Heisenberg star of four spins with a uniform cavity mode

With Pauli matrices X, Y, Z, and no cut-off on the quanta, whose energy is the unit,
H = h + a†a + gV(a + a†), g = 0.6,
h = X₁ + X₂ + X₃ + X₄ + 0.5(X₁X₂ + Y₁Y₂ + Z₁Z₂ + X₁X₃ + Y₁Y₃ + Z₁Z₃ + X₁X₄ + Y₁Y₄ + Z₁Z₄),
V = Z₁ + Z₂ + Z₃ + Z₄.
Enclose the lowest energy E.

Bounds, which may include a small safety margin, are rounded outwards (lower ones down, upper ones up). Gaps come from the printed numbers.

h has the lowest level −4.500. With |A|² = A†A, dropping |a + gV|² leaves h − 0.36V² ≥ −5.353, where
V² = 4 + 2(Z₁Z₂ + Z₁Z₃ + Z₁Z₄ + Z₂Z₃ + Z₂Z₄ + Z₃Z₄).
The bound ignores the commutators
C = [h, V] = −2i(Y₁ + Y₂ + Y₃ + Y₄),
D = [V, C] = −4(X₁ + X₂ + X₃ + X₄),
C†C = 16 + 8(Y₁Y₂ + Y₁Y₃ + Y₁Y₄ + Y₂Y₃ + Y₂Y₄ + Y₃Y₄).

Eigenstates have ⟨[H, Va]⟩ = ⟨(C − V)a − gV²⟩ = 0. Adding cg times this and its adjoint turns the square into |a + g(1 − c)V − gcC|², and leaves h − g²[(1 + c²)V² − c(1 − c)D + c²C†C]. Its lowest level, a lower bound on E for any c, is at least −5.270 at c = 0.03, −5.225 at 0.05, −5.147 at 0.1, −5.150 at 0.15 and −5.266 at 0.2 (near the best of eleven values tried, 6 ms in all). For c = 0.1 the operator is
h − 0.3636V² + 0.0324D − 0.0036C†C = −1.512 + 0.8704(X₁ + X₂ + X₃ + X₄) + 0.5(X₁X₂ + X₁X₃ + X₁X₄) + 0.4712(Y₁Y₂ + Y₁Y₃ + Y₁Y₄) − 0.2272(Z₁Z₂ + Z₁Z₃ + Z₁Z₄) − 0.0288(Y₂Y₃ + Y₂Y₄ + Y₃Y₄) − 0.7272(Z₂Z₃ + Z₂Z₄ + Z₃Z₄).

The adiabatic bound works with the coordinate q = (a + a†)/2 instead. The zero-point energy of an oscillator of frequency κ gives a†a ≥ (1 − κ²)q² − (1 − κ)/2, and what is left can be minimized at each q. The lowest level of h + 1.2qV is concave in q, so it lies above its chords, and its slope is at most 4.8 in size. At q = 0, ±0.4, …, ±2.8 it is at least −4.501, −4.719, −5.273, −6.007, −7.16, −8.901, −10.695, −12.523. With κ = 0.05 the worst piece is 0.069 − 4.485q + 0.9975q² − 0.475, at q ≈ 2.248, so E ≥ −5.448. A finer and wider grid gives −5.443 at κ = 0.05, and a coherent state at q = 2.3 gives E ≤ −4.952.

Ritz gives −4.734 with 1 quantum, −4.813 with 2, −4.857 with 4, −4.861 with 8 and −4.98411 with 16. From below, E ≥ x if every 16×16 pivot Fₙ = h + n − x − (n + 1)g²VFₙ₊₁⁻¹V is positive, where a completed square shows Fₙ ≥ n/2 for large n. With that and Ritz at 32 quanta, E is in [−4.9843882, −4.9843881] (40 ms). Relative to the shift from h's level (≈ 0.484) the gaps are 76% (square), 34% (commutator) and 95% (adiabatic).

uncertified means | h | V² | D | C†C
lowest level at c = 0 | −0.85 | 12.51 | 9.40 | 6.64
at c = 0.1 | −0.46 | 13.52 | 7.82 | 8.26
Ritz state, with ⟨a†a⟩ ≈ 5.0 | 0.05 | 14.36 | 5.81 | 15.97

As g varies, with the lower bounds on the left:
g | square | commutator (c) | adiabatic (κ) | E | coherent state
0.15 | −4.546 | −4.526 (0.2) | −4.526 (0.95) | [−4.516, −4.515] | −4.499
0.3 | −4.689 | −4.607 (0.25) | −4.600 (0.82) | [−4.566, −4.565] | −4.499
0.45 | −4.946 | −4.760 (0.25) | −4.748 (0.55) | [−4.665, −4.664] | −4.499
0.6 | −5.353 | −5.147 (0.1) | −5.443 (0.05) | [−4.985, −4.984] | −4.952
0.9 | −11.893 | −11.826 (0.05) | −12.269 (0) | [−11.775, −11.774] | −11.765
1.2 | −21.776 | −21.743 (0.02) | −22.214 (0) | [−21.716, −21.715] | −21.712